⁹⁷Zr in the d5/2–s1/2–d3/2–g7/2 shell model with a quadrupole force

⁹⁷Zr is modelled as seven neutrons outside an inert ⁹⁰Zr core, in the finite basis of the orbits 1d5/2, 2s1/2, 1d3/2 and 0g7/2 at ε = 0, 1.2, 2 and 2.2 MeV. They interact only through the force −0.02 MeV·(r₁r₂/b²)² P₂(cos θ₁₂) between distinct nucleons, for oscillator orbitals of length b. Bound the ground-state energy E, the lowest of 7,531 levels.

Bounds are rounded outwards (lower ones down, upper ones up). Gaps come from the printed numbers, and each set of other percentages is rounded to sum to 100%, counting any unlisted rest.

Some diagonal elements of the interaction V, in MeV:
d5/2–d5/2, J = 0, 2, 4: −0.138, −0.014, 0.069
d5/2–s1/2, J = 2, 3: −0.022, 0.112
d5/2–d3/2, J = 1…4: −0.086, −0.009, 0.099, −0.020
s1/2–s1/2, J = 0: 0
s1/2–d3/2, J = 1, 2: 0.112, 0.022
d3/2–d3/2, J = 0, 2: −0.121, 0.073
Between J = 0 pairs in d5/2, s1/2, d3/2, g7/2, V ≈ [−0.138, −0.194, −0.042, −0.012; −0.194, 0, −0.158, 0; −0.042, −0.158, −0.121, −0.131; −0.012, 0, −0.131, −0.144].

Average over all determinants of (d5/2)⁶ (s1/2)¹. Pair counts times means of the unrounded V are 15·0.028 for d5/2–d5/2 and 6·0.056 for d5/2–s1/2. With Σε = 1.2, this centroid gives E ≤ 1.96.

H is the sum over 21 pairs of V + (ε₁ + ε₂)/6, whose lowest eigenvalues are at least −0.213 (J = 0), −0.095 (J = 2), 0.041 (J = 4) and 0.126 (J = 2). So E ≥ 21·(−0.213) ≥ −4.48. By Sasaki's bound one pair state holds at most (7 − 1)/2 = 3 pairs, so filling the multiplets gives E ≥ 3·(−0.213) + 15·(−0.095) + 3·0.041 ≥ −1.95.

Minimizing ⟨H⟩ over two-body density matrices that obey necessary conditions gives a lower bound. Coupled to good angular momentum, the matrix has 94 entries. D, Q and G require ⟨O†O⟩ ≥ 0 for O = aa, a†a† and a†a, and T1 and T2 require ⟨O†O + OO†⟩ ≥ 0 for a†a†a† and a†a†a, in blocks labelled by the rank of O. Where a row's optimum clearly violates a block not yet imposed, one is named.
conditions | blocks, largest size | E ≥ | gap | violated eigenvalue | time
D | 7, 8 | −4.4666 | 1684% | G(1): −5.1 | 20 ms
DQ | 14, 8 | −0.2193 | 563% | G(1): −2.5 | 40 ms
DG | 15, 13 | 1.8861 | 7.9% | Q(0): −0.083 | 80 ms
DQG | 22, 13 | 1.9070 | 2.4% | T2(3/2): −0.0027 | 90 ms
+T1 | 31, 28 | 1.9125 | 0.98% | – | 0.2 s
+T2 | 41, 89 | 1.9143 | 0.50% | – | 2 s
From above, Hartree–Fock (50 ms) gives 1.9459 and diagonalization (7,531 states, 0.2 s) gives 1.9162. So 1.9143 ≤ E ≤ 1.9162 MeV, with the lower bound from the +T2 row, whose own certificate isn't printed. Gaps to that upper bound are shares of 0.379 MeV, the depth of V's lowest eigenvalue.

Of DQG's 8 G blocks, these matter most. Listed, from unrounded values, are the lowest eigenvalue at the DQ optimum, the MeV lost if the block is dropped, its squares' value in the trial state, and the main transitions in its leading square.
block | eigenvalue | loss | value | transitions
(2) | −2.50 | 0.058 | 0.004 | 53% s1/2→d5/2, 25% d3/2→d5/2, 14% d3/2→s1/2
(1) | −2.50 | 0.0068 | <0.001 | 44% d5/2→d5/2, 34% g7/2→g7/2, 18% d3/2→d3/2
(3) | −2.50 | 0.0061 | 0.002 | 29% s1/2→d5/2, 27% g7/2→d3/2, 15% d3/2→d5/2

The orbits' occupations (uncertified), and the number of pairs in the fullest J = 0 state, with I the total spin:
optimum | d5/2 | s1/2 | d3/2 | g7/2 | pairs | ⟨I²⟩
DQ | 3.00 | 1.00 | 2.00 | 1.00 | 21.00 | −251.3
DQG | 5.98 | 0.99 | 0.03 | 0.01 | 0.99 | 0.7
+T1 | 5.98 | 1.00 | 0.02 | 0.004 | 0.99 | 0.7
+T2 | 5.98 | 1.00 | 0.02 | 0.003 | 0.99 | 0.8
Hartree–Fock | 6.00 | 1.00 | 0.003 | <0.001 | 1.00 | 0.8
diagonalization | 5.98 | 1.00 | 0.02 | 0.002 | 0.99 | 0.8

Neighbouring nuclei, with the same H, have these two lower bounds and upper bound:
nucleus | DQG | +T2 | E ≤
⁹⁵Zr | 0.20 | 0.22 | 0.25
⁹⁶Zr | 0.37 | 0.38 | 0.39
⁹⁷Zr | 1.90 | 1.91 | 1.92
⁹⁸Zr | 3.44 | 3.44 | 3.45
⁹⁹Zr | 5.47 | 5.52 | 5.58
Removing a neutron from ⁹⁷Zr changes E by −1.54 to −1.52 MeV. E(⁹⁶Zr) + E(⁹⁸Zr) − 2E(⁹⁷Zr) is between −0.02 and 0.02, which leaves its sign open.